Local energies for a lattice exciton on the complete bipartite graph of 3 + 4 sites

The bonds ⟨ij⟩ are 1–4, 1–5, 1–6, 1–7, 2–4, 2–5, 2–6, 2–7, 3–4, 3–5, 3–6, 3–7. An electron hops with amplitude −t and a hole with −t′. They have energy U on the same site and V on bonded sites. Enclose the lowest eigenvalue E₀ for
  (a) t = 3; t′ = 3; U = −8; V = 0
  (b) t = 1; t′ = 4; U = −6; V = −1
  (c) t = 3; t′ = 4; U = −4; V = −1

Bounds are rounded outwards (lower ones down, upper ones up). Percentages come from the rounded numbers as printed.

(a) Let ψ depend on the particles' sites, in the order named. No off-diagonal element is positive, so by Perron–Frobenius some ground state is nonnegative and has every symmetry. Up to the site permutations (4 5 6 7), (1 2), (1 3) and (4 5), the amplitudes (with their weights) are ψ₁ on [1,1] (3), ψ₂ on [1,2] (6), ψ₃ on [1,4] (12), ψ₄ on [4,1] (12), ψ₅ on [4,4] (4), ψ₆ on [4,5] (12). The weight w counts the configurations that share an amplitude. H is symmetric for the squared norm Σ wψ², and ⟨H⟩ = Σ wψ(Hψ)/Σ wψ². On the amplitudes, H acts as
  (Hψ)₁ = −8ψ₁ − 12ψ₃ − 12ψ₄
  (Hψ)₂ = −12ψ₃ − 12ψ₄
  (Hψ)₃ = −3ψ₁ − 6ψ₂ − 3ψ₅ − 9ψ₆
  (Hψ)₄ = −3ψ₁ − 6ψ₂ − 3ψ₅ − 9ψ₆
  (Hψ)₅ = −9ψ₃ − 9ψ₄ − 8ψ₅
  (Hψ)₆ = −9ψ₃ − 9ψ₄
The row sums are −32, −24, −21, −21, −26, −18, so E₀ ≥ −32 (Gershgorin).

For any positive ψ, the lowest level is a weighted average of the entry-by-entry ratios Hψ/ψ, as the overlap of ψ with that nonnegative ground state shows. So the least ratio is a lower bound (Barta), while ⟨H⟩ is an upper bound. ψ = (3, 2, 2, 2, 3, 2) gives Hψ = (−72, −48, −48, −48, −60, −36), with ratios −24, −24, −24, −24, −20, −18. The least gives E₀ ≥ −24, and ⟨H⟩ = (−648 − 576 − 1152 − 1152 − 720 − 864)/(27 + 24 + 48 + 48 + 36 + 48) = −1704/77 ≤ −22.1298.

ψ = (18, 12, 11, 11, 14, 9) gives Hψ = (−408, −264, −249, −249, −310, −198), with ratios of about −22.67, −22, −22.64, −22.64, −22.14, −22. The least gives E₀ ≥ −68/3 ≥ −22.6667, and ⟨H⟩ = (−22032 − 19008 − 32868 − 32868 − 17360 − 21384)/(972 + 864 + 1452 + 1452 + 784 + 972) = −9095/406 ≤ −22.4014.

ψ = (68, 44, 41, 41, 51, 33) gives Hψ = (−1528, −984, −918, −918, −1146, −738), with ratios of about −22.47, −22.36, −22.39, −22.39, −22.47, −22.36. The least gives E₀ ≥ −382/17 ≥ −22.4706, and ⟨H⟩ = (−311712 − 259776 − 451656 − 451656 − 233784 − 292248)/(13872 + 11616 + 20172 + 20172 + 10404 + 13068) ≤ −22.4047.

Hence −22.4706 ≤ E₀ ≤ −22.4047, a gap of 0.46% of the trial energy's depth below the best unsymmetrized configuration (at −8). Numerically (uncertified) E₀ ≈ −22.4048, so the lower bound has over 99% of the slack.

(b) Now
  (Hψ)₁ = −6ψ₁ − 16ψ₃ − 4ψ₄
  (Hψ)₂ = −16ψ₃ − 4ψ₄
  (Hψ)₃ = −4ψ₁ − 8ψ₂ − ψ₃ − ψ₅ − 3ψ₆
  (Hψ)₄ = −ψ₁ − 2ψ₂ − ψ₄ − 4ψ₅ − 12ψ₆
  (Hψ)₅ = −3ψ₃ − 12ψ₄ − 6ψ₅
  (Hψ)₆ = −3ψ₃ − 12ψ₄
The row sums are −26, −20, −17, −20, −21, −15, so E₀ ≥ −26.

ψ = (6, 4, 4, 4, 5, 3) gives Hψ = (−116, −80, −74, −74, −90, −60), with ratios of about −19.33, −20, −18.5, −18.5, −18, −20. The least gives E₀ ≥ −20, and ⟨H⟩ = (−2088 − 1920 − 3552 − 3552 − 1800 − 2160)/(108 + 96 + 192 + 192 + 100 + 108) = −3768/199 ≤ −18.9346.

ψ = (18, 13, 12, 12, 14, 10) gives Hψ = (−348, −240, −232, −232, −264, −180), with ratios of about −19.33, −18.46, −19.33, −19.33, −18.86, −18. The least gives E₀ ≥ −58/3 ≥ −19.3334, and ⟨H⟩ = (−18792 − 18720 − 33408 − 33408 − 14784 − 21600)/(972 + 1014 + 1728 + 1728 + 784 + 1200) ≤ −18.9485.

ψ = (78, 54, 51, 49, 57, 39) gives Hψ = (−1480, −1012, −969, −931, −1083, −741), with ratios of about −18.97, −18.74, −19, −19, −19, −19. The least gives E₀ ≥ −19, and ⟨H⟩ = (−346320 − 327888 − 593028 − 547428 − 246924 − 346788)/(18252 + 17496 + 31212 + 28812 + 12996 + 18252) ≤ −18.9606.

Hence −19 ≤ E₀ ≤ −18.9606, a gap of 0.30% of the trial energy's depth below the best unsymmetrized configuration (at −6). Numerically E₀ ≈ −18.9611, so the lower bound has 99% of the slack.

(c) Now
  (Hψ)₁ = −4ψ₁ − 16ψ₃ − 12ψ₄
  (Hψ)₂ = −16ψ₃ − 12ψ₄
  (Hψ)₃ = −4ψ₁ − 8ψ₂ − ψ₃ − 3ψ₅ − 9ψ₆
  (Hψ)₄ = −3ψ₁ − 6ψ₂ − ψ₄ − 4ψ₅ − 12ψ₆
  (Hψ)₅ = −9ψ₃ − 12ψ₄ − 4ψ₅
  (Hψ)₆ = −9ψ₃ − 12ψ₄
The row sums are −32, −28, −25, −26, −25, −21, so E₀ ≥ −32.

ψ = (6, 6, 5, 5, 5, 4) gives Hψ = (−164, −140, −128, −127, −125, −105), with ratios of about −27.33, −23.33, −25.6, −25.4, −25, −26.25. The least gives E₀ ≥ −82/3 ≥ −27.3334, and ⟨H⟩ = (−2952 − 5040 − 7680 − 7620 − 2500 − 5040)/(108 + 216 + 300 + 300 + 100 + 192) = −1927/76 ≤ −25.3552.

ψ = (15, 12, 11, 11, 11, 9) gives Hψ = (−368, −308, −281, −280, −275, −231), with ratios of about −24.53, −25.67, −25.55, −25.45, −25, −25.67. The least gives E₀ ≥ −77/3 ≥ −25.6667, and ⟨H⟩ = (−16560 − 22176 − 37092 − 36960 − 12100 − 24948)/(675 + 864 + 1452 + 1452 + 484 + 972) ≤ −25.4002.

ψ = (77, 65, 59, 59, 58, 49) gives Hψ = (−1960, −1652, −1502, −1500, −1471, −1239), with ratios of about −25.45, −25.42, −25.46, −25.42, −25.36, −25.29. The least gives E₀ ≥ −1502/59 ≥ −25.4577, and ⟨H⟩ = (−452760 − 644280 − 1063416 − 1062000 − 341272 − 728532)/(17787 + 25350 + 41772 + 41772 + 13456 + 28812) ≤ −25.4056.

Hence −25.4577 ≤ E₀ ≤ −25.4056, a gap of 0.24% of the trial energy's depth below the best unsymmetrized configuration (at −4). Numerically E₀ ≈ −25.4058, so the lower bound has over 99% of the slack.